Bazley's bounds for two anyons with statistics parameter 2/3 in a trap, with dipolar repulsion

Two anyons in a plane gain the phase exp(iπα), α = 2/3, on exchange, and their wavefunction vanishes at contact. They have H = ½(p₁² + p₂² + r₁² + r₂²) + V in oscillator units, with V = 3/r³ at distance r. E is the second level with relative angular momentum α and an unexcited centre of mass.

Bounds are rounded outwards (lower ones down, upper ones up). Gaps and other percentages come from the printed numbers.

Write the state as f(r) times the free r^(2/3) exp(−r²/4). On f, H = 8/3 + K + V, and means ⟨…⟩ have the weight r^(7/3) exp(−r²/2). Here Krᵏ = k rᵏ − k(k + 4/3) rᵏ⁻², so Kr² = −20/3 + 2r² and Kr⁴ = −(64/3)r² + 4r⁴. ⟨Krᵏ⟩ = 0 and ⟨r⟩ = μ = √2 Γ(13/6)/Γ(5/3) ≈ 1.695560 give ⟨r⁻³⟩ = (9/7)μ, ⟨r⁻¹⟩ = (3/7)μ, ⟨r²⟩ = 10/3, ⟨r³⟩ = (13/3)μ, ⟨r⁴⟩ = 160/9, ⟨r⁵⟩ = (247/9)μ, ⟨r⁶⟩ = 3520/27, ⟨r⁷⟩ = (6175/27)μ, ⟨r⁸⟩ = 98560/81, ⟨r⁹⟩ = (191425/81)μ and ⟨r¹¹⟩ = (7082725/243)μ.

K has eigenfunctions f₀ = 1, f₁ = 1 − (3/10)r² and f₂ = 1 − (3/5)r² + (9/160)r⁴, at 0, 2 and 4, and ⟨f₁²⟩ = ⟨1 − (3/5)r² + (9/100)r⁴⟩ = 1 − 2 + 8/5 = 3/5 and ⟨f₂²⟩ = ⟨1 − (6/5)r² + (189/400)r⁴ − (27/400)r⁶ + (81/25600)r⁸⟩ = 1 − 4 + 42/5 − 44/5 + 77/20 = 9/20. If P projects on the first n, Schwarz's inequality gives Bazley's V ≥ P(PV⁻¹P)⁻¹P. K plus this smaller operator is an n × n matrix with all other levels untouched, so its levels are lower bounds. V⁻¹ = r³/3 needs
⟨f₀|r³|f₀⟩ = ⟨r³⟩ = (13/3)μ
⟨f₀|r³|f₁⟩ = ⟨r³ − (3/10)r⁵⟩ = (13/3)μ − (247/30)μ = −(39/10)μ
⟨f₁|r³|f₁⟩ = ⟨r³ − (3/5)r⁵ + (9/100)r⁷⟩ = (13/3)μ − (247/15)μ + (247/12)μ = (169/20)μ
⟨f₀|r³|f₂⟩ = ⟨r³ − (3/5)r⁵ + (9/160)r⁷⟩ = (13/3)μ − (247/15)μ + (1235/96)μ = (117/160)μ
⟨f₁|r³|f₂⟩ = ⟨r³ − (9/10)r⁵ + (189/800)r⁷ − (27/1600)r⁹⟩ = (13/3)μ − (247/10)μ + (1729/32)μ − (7657/192)μ = −(1989/320)μ
⟨f₂|r³|f₂⟩ = ⟨r³ − (6/5)r⁵ + (189/400)r⁷ − (27/400)r⁹ + (81/25600)r¹¹⟩ = (13/3)μ − (494/15)μ + (1729/16)μ − (7657/48)μ + (283309/3072)μ = (62283/5120)μ.
Normalized, V⁻¹ ≈ [[2.449, −2.846, 0.6161], [−2.846, 7.960, −6.761], [0.6161, −6.761, 15.28]], which is inverted before rounding.
For n = 2, inverting and adding K gives [[0.6984, 0.2497], [0.2497, 2.2149]], with second eigenvalue 1.45665 + √(0.75825² + 0.2497²) ≈ 2.255 < 4, so E − 8/3 ≥ 2.254.
For n = 3, inverting and adding K gives [[0.916, 0.474, 0.173], [0.474, 2.447, 0.179], [0.173, 0.179, 4.138]], with second eigenvalue 2.552 < 6, so E − 8/3 ≥ 2.551.

From above, ⟨1/r³ − (3/10)/r⟩ = (9/7)μ − (9/70)μ = (81/70)μ and ⟨1/r³ − (3/5)/r + (9/100)r⟩ = (9/7)μ − (9/35)μ + (9/100)μ = (783/700)μ give the Ritz matrix [[6.540, 7.599], [7.599, 11.483]], with second eigenvalue 9.0115 + √(2.4715² + 7.599²) ≈ 17.002. Here are the bounds on E − 8/3, with gaps relative to V's shift of this level, about 1.02.
n | lower | upper | gap
2 | 2.254 | 17.003 | 1446%
3 | 2.551 | 3.171 | 61%
4 | 2.755 | 3.080 | 32%
8 | 2.977 | 3.021 | 4.3%
16 | 3.0119 | 3.0158 | 0.38%
32 | 3.01495 | 3.01559 | 0.063%
The last step divides the gap by 0.38/0.063 ≈ 6.0, and 21% of the rest is the lower bound's, measured from the middle of the final enclosure. Inner projections and Rayleigh–Ritz on 24 powers of r, odd ones included (0.22 s), give 3.01508379 ≤ E − 8/3 ≤ 3.01508416. Altogether 5.68175045 ≤ E ≤ 5.68175083.